Quantum Max Cut on a triangulated polyhedron with 12 vertices

On 12 qubits, hᵢⱼ = (1 − SWAPᵢⱼ)/2 projects on a singlet. Bound the top eigenvalue λ of Σ hᵢⱼ over the 30 edges 1–2, 1–3, 1–5, 1–6, 2–3, 2–4, 2–5, 3–4, 3–6, 4–5, 4–6, 4–10, 4–11, 5–6, 5–7, 5–10, 6–7, 6–11, 7–8, 7–9, 7–10, 7–11, 8–9, 8–11, 8–12, 9–10, 9–12, 10–11, 10–12, 11–12.

Bounds are rounded outwards (lower ones down, upper ones up). Percentages come from the printed bounds, and the share of λ that the matching achieves is rounded down.

Any state's score bounds λ from below. A maximum cut, {1,3,4,5,7,9,11,12} | {2,6,8,10}, misses 1–3, 1–5, 3–4, 4–5, 4–11, 5–7, 7–9, 7–11, 9–12, 11–12, and scores 20/2 as a product state. Singlets on the matching 1–6, 2–3, 4–11, 5–10, 7–9, 8–12 leave 1/4 on the other edges, and score 6 + 24/4 = 12.

From above, a star of d edges has Σh ≤ (d+1)/2, so the positive parts of 2⟨h⟩ − 1 form a fractional matching. Its dual, yᵢ + yⱼ ≥ 1 with y = 1/2 on every vertex, gives λ ≤ (30 + 6)/2 = 18.

Squares of Hermitian operators are nonnegative, and expand by h² = h and {hᵢⱼ, hᵢₖ} = (hᵢⱼ + hᵢₖ − hⱼₖ)/2. Images are under the 12 symmetries generated by (1 3)(4 5)(7 11)(9 12), (2 3)(5 6)(8 9)(10 11) and (1 8 3 12 2 9)(4 10 5 7 6 11).
  (3 − (h₁,₅ + h₂,₅ + h₄,₅ + h₅,₆ + h₅,₇ + h₅,₁₀))² ≤ 9 − 2.5(h₁,₅ + h₂,₅ + h₄,₅ + h₅,₆ + h₅,₇ + h₅,₁₀) − 0.5(h₁,₂ + h₁,₆ + h₂,₄ + h₄,₆ + h₄,₁₀ + h₆,₇ + h₇,₁₀) (non-edges dropped), weight 12, 6 images
  (3 − 2(h₁,₂ + h₁,₃ + h₂,₃))² = 9 − 6(h₁,₂ + h₁,₃ + h₂,₃), weight 5, 2 images
  (3 − 2(h₁,₂ + h₁,₅ + h₂,₅))² = 9 − 6(h₁,₂ + h₁,₅ + h₂,₅), weight 6, 6 images
The weighted sum is ≥ 0, with constant 6×12×9 + 2×5×9 + 6×6×9 = 1062. Dropping non-edges, each coefficient of −h should reach 72:
  1–2, 1–3, 2–3, 8–9, 8–12, 9–12: 12×0.5 + 5×6 + 6×6 = 72
  12 edges like 1–5: 12×2.5 + 12×0.5 + 6×6 = 72
  4–5, 4–6, 5–6, 7–10, 7–11, 10–11: 2×12×2.5 + 2×12×0.5 = 72
  4–10, 4–11, 5–7, 5–10, 6–7, 6–11: 2×12×0.5 + 2×12×2.5 = 72
So λ ≤ 1062/72 = 14.75.

Diagonalization certifies 13.8923 ≤ λ ≤ 13.8924. Measured from the lower end, the stars are 30% off and these squares 6.2%. At level k of a hierarchy, a semidefinite program finds the best sum of squares of degree-k polynomials in Paulis or swaps:
  Pauli level 1 (10 moments): λ ≤ 18.7501, 35% off
  swap level 1 (160 moments): λ ≤ 14.1047, 1.5% off
  Pauli level 2 (160 moments, 0.1 s): λ ≤ 13.9991, 0.77% off

Uncertified ⟨h⟩ at swap level 1 (in brackets, the top eigenstate), for one edge of each symmetry class: 0.50 (0.50) on 1–2, 0.50 (0.48) on 1–5, 0.41 (0.46) on 4–5, 0.45 (0.39) on 4–10.

Total spin 6 scores 0. For each lower total spin S, the top eigenvalue, and its bound from swap level 1 with ⟨hS²⟩ = S(S+1)⟨h⟩ imposed:
  S = 5, irrep [11,1], dimension 12 − 1 = 11: x/2 ≈ 4.151, where x² − 13x + 39 = 0; bound 4.274
  S = 4, irrep [10,2], dimension 66 − 12 = 54: 7.516; bound 7.713
  S = 3, irrep [9,3], dimension 220 − 66 = 154: 10.030; bound 10.345
  S = 2, irrep [8,4], dimension 495 − 220 = 275: 11.955; bound 12.262
  S = 1, irrep [7,5], dimension 792 − 495 = 297: 13.179; bound 13.514
  S = 0, irrep [6,6], dimension 924 − 792 = 132: 13.892; bound 14.097
Only S = 0 has a bound reaching λ.

By the printed squares alone, the matching achieves 12/14.75 ≥ 81.3% of λ.